Magnetization curves of an Ising model on the Cairo pentagonal lattice, with J₁, J₂, J₃ and J₄

The infinite Cairo pentagonal lattice has sites (0,0), (4,4) of type A and (1,−3), (−3,−1), (3,1), (−1,3) of type B, repeated with periods (8,0) and (0,8), with metric R² = x² + y². Each site has a spin σ = ±1, and H = Σ J σᵢσⱼ, counting each pair once, with couplings labelled by symmetry class.

class | R² | example | pairs per site
1 | 8 | (5,−1) to (3,1), B–B | 1/3
2 | 10 | (0,0) to (3,1), A–B | 4/3
3 | 20 | (3,1) to (−1,3), B–B | 4/3
4 | 26 | (0,0) to (1,5), A–B | 4/3

Bound the least energy per site E₀ at each magnetization M from 0 to 1, for (J₁, J₂, J₃, J₄) = (12, 1, −3, 2), (5, 4, 3, 3), (3, 2, 3, 2), (10, 5, 4, 3) and (12, 4, 3, 7).

With spatial averages M = ⟨σ⟩ and C = ⟨σᵢσⱼ⟩, the energy per site is E = (1/3)J₁C₁ + (4/3)J₂C₂ + (4/3)J₃C₃ + (4/3)J₄C₄. An inequality that holds in every state of a small cluster can be averaged over all the cluster's symmetry images. That makes it a linear constraint on these moments in any configuration, periodic or not. Below, a, b, c, … are the values on a cluster's sites, in order, and brackets give the classes of their pairs. Coexisting domains of two structures attain the chord between their points (M, E). Kanamori's method proves a chord to be E₀ by writing E minus the chord as a sum of nonnegative terms. Overall M = (M_A + 2M_B)/3.

For (12, 1, −3, 2), E = 4C₁ + (4/3)C₂ − 4C₃ + (8/3)C₄. A search of periodic cells suggests these structures, with moments (M_A, M_B, C₁, C₂, C₃, C₄):
I: σ = +1 only at (−3,−1), (3,1), (7,3), (4,4), (1,5), with periods (8,8), (8,−8) (12-site cell); (−1/2, 0, −1, 1/2, 0, −1/2); M = −1/6, E = −14/3
II: σ = −1 only at (1,−3), (−3,−1), (0,0), (3,1), (−1,3), with periods (8,8), (8,−8) (12-site cell); (1/2, 0, −1, 1/2, 0, −1/2); M = 1/6, E = −14/3
III: σ = −1 on type A and σ = +1 on type B; (−1, 1, 1, −1, 1, −1); M = 1/3, E = −4
IV: σ = +1 everywhere; (1, 1, 1, 1, 1, 1); M = 1, E = 4

On the triangle a (0,0), b (3,1), c (1,5) [types ABB; ab in class 2; bc in 3; ac in 4], ⟨(a−b+c)²⟩ = 3 − 2C₂ − 2C₃ + 2C₄ ≥ 1, as the sum is odd, so L₁ = 1 − C₂ − C₃ + C₄ ≥ 0.
On the triangle a (3,1), b (−1,3), c (1,5) [types BBB; bc in 1; ab, ac in 3], (b+c−a)² ≥ 1 gives L₂ = 1 + C₁ − 2C₃ ≥ 0.
On (5,−1), (0,0), (3,1) [types BAB; ac in 1; bc in 2; ab in 4], (a+b+c)² ≥ 1 gives L₃ = 1 + C₁ + C₂ + C₄ ≥ 0.
Chord I–II is exact, as E + 14/3 = (2/3)L₁ + (5/3)L₂ + 2L₃ + (1/3)(1 + C₁) ≥ 0.
On (0,0), (1,5) [types AB; in class 4], L₄ = ⟨(1−a)(1−b)⟩ = 1 − M_A − M_B + C₄ ≥ 0.
On (5,−1), (3,1) [types BB; in class 1], L₅ = ⟨(1−a)(1−b)⟩ = 1 − 2M_B + C₁ ≥ 0.
Chord II–III is exact, as E − (4M − 16/3) = 2L₂ + (4/3)L₃ + (4/3)L₄ + (2/3)L₅ ≥ 0.
On (0,0), (3,1) [types AB; in class 2], L₆ = ⟨(1−a)(1−b)⟩ = 1 − M_A − M_B + C₂ ≥ 0.
Chord III–IV is exact, as E − (12M − 8) = 2L₂ + (8/3)L₄ + 2L₅ + (4/3)L₆ ≥ 0.

So in a field, with energy E − hM, M = 1/6 for 0 < h < 4, M = 1/3 for 4 < h < 12 and M = 1 for h > 12. A linear program at fixed M also bounds E₀, starting from the range that the one-site moments leave each term alone (Fréchet's inequalities). The table gives its bound at the M of II and III as larger clusters are admitted, and the worst gap there, relative to the 43/9 by which II beats a random arrangement with the same M, which has E = 1/9.

M | 1/6 | 1/3 | gap
each term alone (Fréchet) | −10 | −8 | 112%
plus L on ≤ 3 sites | −14/3 | −4 | 0

For (5, 4, 3, 3), E = (5/3)C₁ + (16/3)C₂ + 4C₃ + 4C₄. The candidates are:
V: σ = +1 only where y ≡ 1, 3 mod 6 (18-site cell); (−1, 1/3, −1/3, −1/3, −1/3, −1/3); M = −1/9, E = −5
VI: σ = −1 only where y ≡ 1, 3 mod 6 (18-site cell); (1, −1/3, −1/3, −1/3, −1/3, −1/3); M = 1/9, E = −5
III: M = 1/3, E = −11/3
VII: σ = −1 only where y ≡ 1 mod 6 (18-site cell); (1, 1/3, −1/3, 1/3, −1/3, 1/3); M = 5/9, E = 11/9
IV: M = 1, E = 15

On the sites of L₁, (a+b+c)² ≥ 1 gives L₇ = 1 + C₂ + C₃ + C₄ ≥ 0.
On (0,0), (3,1), (−1,3) [types ABB; ab, ac in 2; bc in 3], (a+b+c)² ≥ 1 gives L₈ = 1 + 2C₂ + C₃ ≥ 0.
On the sites of L₂, (a+b+c)² ≥ 1 gives L₉ = 1 + C₁ + 2C₃ ≥ 0.
Chord V–VI is exact, as E + 5 = (4/3)L₃ + (8/3)L₇ + (2/3)L₈ + (1/3)L₉ ≥ 0.
On a (0,0), b (3,1), c (−1,3), d (1,5) [types ABBB; cd in 1; ab, ac in 2; bc, bd in 3; ad in 4], ⟨(a+b+c+d−1)²⟩ = 5 − 2M_A − 6M_B + 2C₁ + 4C₂ + 4C₃ + 2C₄ ≥ 1, so L₁₀ = 2 − M_A − 3M_B + C₁ + 2C₂ + 2C₃ + C₄ ≥ 0.
Chord VI–III is exact, as E − (6M − 17/3) = (2/3)L₃ + (1/3)L₄ + (2/3)L₆ + 2L₇ + L₁₀ ≥ 0.
On (3,1), (−1,3) [types BB; in class 3], L₁₁ = ⟨(1−a)(1−b)⟩ = 1 − 2M_B + C₃ ≥ 0.
Chord III–VII is exact, as E − (22M − 11) = 3L₄ + (2/3)L₅ + (10/3)L₆ + L₁₀ + 2L₁₁ ≥ 0.
Chord VII–IV is exact, as E − (31M − 16) = 4L₄ + (5/3)L₅ + (16/3)L₆ + 4L₁₁ + (1 − M_A) ≥ 0.
So M = 1/9 for 0 < h < 6, M = 1/3 for 6 < h < 22, M = 5/9 for 22 < h < 31 and M = 1 for h > 31. At M = 1/3 the linear program's bound, with Fréchet's inequalities always kept, drops from −11/3 to −5 without L₁₀. No other single L matters there.

For (3, 2, 3, 2), E = C₁ + (8/3)C₂ + 4C₃ + (8/3)C₄. The candidates are:
V: M = −1/9, E = −31/9
VI: M = 1/9, E = −31/9
VIII: σ = −1 only where x − y ≡ 2 mod 4 (6-site cell); (1, 0, 1, 0, −1, 0); M = 1/3, E = −3
VII: M = 5/9, E = 1/9
IV: M = 1, E = 31/3

Chord V–VI is exact, as E + 31/9 = (2/9)L₃ + (22/9)L₇ + (7/9)L₉ ≥ 0.
Chord VI–VIII is exact, as E − (2M − 11/3) = (1/3)L₄ + 2L₇ + (2/3)L₉ + (1/3)L₁₀ ≥ 0.
Chord VIII–VII is exact, as E − (14M − 23/3) = (5/3)L₄ + (2/3)L₆ + L₁₀ + 2L₁₁ + (4/3)(1 − M_A) ≥ 0.
Chord VII–IV is exact, as E − (23M − 38/3) = (8/3)L₄ + L₅ + (8/3)L₆ + 4L₁₁ + (7/3)(1 − M_A) ≥ 0.
So M = 1/9 for 0 < h < 2, M = 1/3 for 2 < h < 14, M = 5/9 for 14 < h < 23 and M = 1 for h > 23. At M = 1/3 the linear program's bound drops from −3 to −31/9 without L₁₀. No other single L matters there.

For (10, 5, 4, 3), E = (10/3)C₁ + (20/3)C₂ + (16/3)C₃ + 4C₄. The candidates are:
V: M = −1/9, E = −58/9
VI: M = 1/9, E = −58/9
IX: σ = −1 only where y ≡ 3 mod 4 (6-site cell); (1, 0, −1, 0, 0, 0); M = 1/3, E = −10/3
VII: M = 5/9, E = 2/3
IV: M = 1, E = 58/3

Chord V–VI is exact, as E + 58/9 = (20/9)L₃ + (16/9)L₇ + (4/3)L₈ + (10/9)L₉ ≥ 0.
Chord VI–IX is exact, as E − (14M − 8) = (2/3)L₃ + (2/3)L₄ + (2/3)L₆ + (8/3)L₁₀ + (2/3)(1 − M_A) ≥ 0.
Chord IX–VII is exact, as E − (18M − 28/3) = (4/3)L₄ + (2/3)L₅ + (4/3)L₆ + (8/3)L₁₀ + (2/3)(1 − M_A) ≥ 0.
Chord VII–IV is exact, as E − (42M − 68/3) = 4L₄ + (10/3)L₅ + (20/3)L₆ + (16/3)L₁₁ + (10/3)(1 − M_A) ≥ 0.
So M = 1/9 for 0 < h < 14, M = 1/3 for 14 < h < 18, M = 5/9 for 18 < h < 42 and M = 1 for h > 42. At M = 1/9 the linear program's bound drops from −58/9 to −20/3 without L₃. No other single L matters there.

For (12, 4, 3, 7), E = 4C₁ + (16/3)C₂ + 4C₃ + (28/3)C₄. The candidates are:
X: σ = −1 only where y ≡ 0, 1, 4, 7, 8, 11, 15, 17, 21 mod 24 (18-site cell); (0, 0, −1/3, 0, −1/3, −2/3); M = 0, E = −80/9
III: M = 1/3, E = −20/3
VII: M = 5/9, E = 20/9
IV: M = 1, E = 68/3

On a (0,0), b (−1,3), c (4,4), d (5,−1) [types ABAB; ab in 2; bc, cd, da in 4], one of a = b, b ≠ c, c ≠ d, d ≠ a must fail. Their failure rates obey (1 − C₂)/2 + 3(1 + C₄)/2 ≥ 1, or L₁₂ = 2 − C₂ + 3C₄ ≥ 0.
On a (5,−1), b (0,0), c (3,1), d (−1,3), e (4,4), f (1,5) [types BABBAB], add these lines, whose means follow the arrows:
  −(b + e) → −2M_A
  −(a + c + d + f) → −4M_B
  ac + df → 2C₁
  bc + ce → 2C₂
  cd + cf → 2C₃
  ab + ae + bf + de → 4C₄
Over 2⁶ states the least sum is −4, so L₁₃ = 2 − M_A − 2M_B + C₁ + C₂ + C₃ + 2C₄ ≥ 0.
Chord X–III is exact, as E − ((20/3)M − 80/9) = (16/9)L₃ + (16/9)L₇ + (4/9)L₁₂ + (20/9)L₁₃ ≥ 0.
Chord III–VII is exact, as E − (40M − 20) = (26/3)L₄ + (10/3)L₅ + 4L₆ + (2/3)L₁₀ + (8/3)L₁₁ ≥ 0.
Chord VII–IV is exact, as E − (46M − 70/3) = (28/3)L₄ + 4L₅ + (16/3)L₆ + 4L₁₁ + (2/3)(1 − M_A) ≥ 0.
So M = 0 for 0 < h < 20/3, M = 1/3 for 20/3 < h < 40, M = 5/9 for 40 < h < 46 and M = 1 for h > 46.

The searches whose results were kept took 0.2 s, with candidate clusters and inequalities already listed.